Two protons and four neutrons in the 0d5/2 shell with a Gaussian force: bounds on the lowest I = 4, T = 1 level

Two protons and four neutrons occupy one j = 5/2 orbit, a finite basis of 12 states, as in the simplest model of ²²Ne on a ¹⁶O core. In MeV,
H = −2 n₀ − 1.27 n₁ − 0.68 n₂ − 0.67 n₃ − 0.35 n₄ − 1.1 n₅,
where n_J counts the pairs of angular momentum J = 0, …, 5 (isospin 1 for even J, 0 for odd). The pair energies come, scaled and rounded, from an attraction ∝ exp(−r²/μ²) that is the same in all partial waves, with μ = 0.5 in units of the oscillator length. Bound E, the lowest of the five levels with total spin I = 4 and isospin T = 1.

Bounds are rounded outwards (lower ones down, upper ones up), and the certificate's collected terms down. Gaps and percentages come from the printed numbers.

⟨H⟩ depends only on the mean n_J ≥ 0, so minimizing it under any conditions that every state obeys bounds E from below. There are 6·5/2 = 15 pairs, so E ≥ 15·(−2) = −30. Written as a sum over pairs, T² fixes Y = n₀ + n₂ + n₄ at T(T + 1)/2 + 3·6·4/8 = 10. Likewise I² fixes X = 2 n₁ + 6 n₂ + 12 n₃ + 20 n₄ + 30 n₅ at I(I + 1) + 6·4·j(j + 1) = 20 + 210 = 230. These sum rules give −18.90, at n₀ = 6, n₄ = 4 and n₅ = 5.

The square of the rank-k multipole operator (k = 2, …, 5) can't be negative. Recoupled into pairs, it is G_k = 6 + 2 Σ R_k(J) n_J ≥ 0, with R_k(J) = −6(−1)^J{5/2 5/2 J; 5/2 5/2 k} (a 6j symbol). The isovector one (k ≥ 1) is G′_k = 18 + 2 (Σ_(J even) − 3 Σ_(J odd)) R_k(J) n_J ≥ 0. The SO(5) quasi-spin Casimir gives n₀ = [(6 − v)(12 − v)/4 + t(t + 1) − 2]/6 at seniority v and reduced isospin t. State counting allows (v, t) = (2, 1), (4, 1) and (4, 0), with n₀ = 5/3, 2/3 and 1/3, so 1/3 ≤ n₀ ≤ 5/3.

Of these 11 inequalities the minimum violates five. Each step imposes the violated one that raises the bound most. Only the closest runners-up are named, and bounds come from the unrounded minima.
1. Imposing n₀ ≤ 5/3 gives E ≥ −13.80, at n₀ = 5/3, n₂ = 130/21, n₄ = 15/7 and n₅ = 5. In its place, G₅ (which was −6.2) would give −15.73, G₃ (which was −8.4) would give −16.12 and G′₁ (which was −14) would give −16.52.
2. G′₁ = 18 − (70 n₀ − 186 n₁ + 46 n₂ − 66 n₃ − 10 n₄ + 150 n₅)/35 is −100/7 there. Imposing G′₁ ≥ 0 gives E ≥ −13.25, at n₀ = 5/3, n₁ ≈ 1.116, n₂ = 95/24, n₄ = 35/8 and n₅ ≈ 3.884. In its place, G₅ (which was −1.8) would give −13.47.
Now all 11 hold. For a certificate, subtract the conditions with rounded multipliers, collect terms, and give all 15 pairs the lowest coefficient:
H ≥ H − 1.18 (5/3 − n₀) − 0.0383 G′₁ − 0.767 (Y − 10) − 0.0192 (X − 230)
≥ 9.4299 − 1.5104 n₀ − 1.5120 n₁ − 1.5119 n₂ − 0.9727 n₃ − 1.5120 n₄ − 1.5119 n₅
≥ 9.4299 − 15·1.5120 ≥ −13.26. The unrounded certificate, which isn't printed, proves the stronger −13.25.
Leaving out one group at a time, the linear program falls to −13.98 without seniority and to −13.47 without the G′_k, and can spare the even-rank G_k or the odd-rank G_k.

Trial states in this sector bound E from above. One of greatest G₂, with n_J ≈ 1.37, 1.04, 3.43, 0.85, 5.20, 3.10, gives E ≤ −12.20. The best I = 4, T = 1 vector in 14 determinants (10 ms), with n_J ≈ 1.57, 0.96, 3.05, 1.05, 5.38, 2.98, gives E ≤ −12.30. The best vector's excess of 0.96 MeV over −13.26 comes from the certificate's terms (multiplier times value in the unrounded state), led by 0.5393·1.05 for n₃ (59%), 0.0383·6.70 for G′₁ (27%) and 1.18·0.0997 for (5/3 − n₀) (12%). The other 2% is rounding and smaller terms.

For O of the form a†a†a† (T1) or a†a†a (T2), the three-body terms of O†O + OO† ≥ 0 cancel, which leaves 25 matrix conditions on the n_J, of size ≤ 6. Step 2 violates nine, above all T2 at rank 7/2 and isospin 1/2. That one implies −51 n₀ + 181 n₁ − 36 n₂ + 196 n₃ + 27 n₄ − 64 n₅ ≥ 0, where step 2 has −156, and this cut alone gives −13.05. With all 25, a minimum (uncertified) has n_J ≈ 1.67, 0.91, 3.42, 0.74, 4.92, 3.35.
conditions | E ≥ | gap | time
sum rules | −18.90 | 388% | <1 ms
linear program | −13.25 | 56% | 1 ms
+ T1 | −12.79 | 29% | 20 ms
+ T2 | −12.72 | 25% | 40 ms
Gaps to the upper bound are shares of the 1.70 MeV of binding below −10.60, the mean energy of all T = 1 states. So −12.72 ≤ E ≤ −12.30 MeV, with the lower bound from the T2 row, whose own certificate isn't printed.

Adding ⟨H⟩ ≤ −12.3 and extremizing each n_J encloses its mean in the true lowest state.
J | linear program | + T1, T2
0 | 0.86 to 1.67 | 1.23 to 1.67
1 | 0.00 to 1.99 | 0.50 to 1.13
2 | 2.41 to 5.11 | 2.76 to 3.96
3 | 0.00 to 1.75 | 0.50 to 1.46
4 | 4.03 to 5.94 | 4.70 to 5.57
5 | 2.73 to 3.89 | 2.85 to 3.38
An average state of this isospin has n₀ = 2/3, so the lowest one has at least 1.8 times as many J = 0 pairs.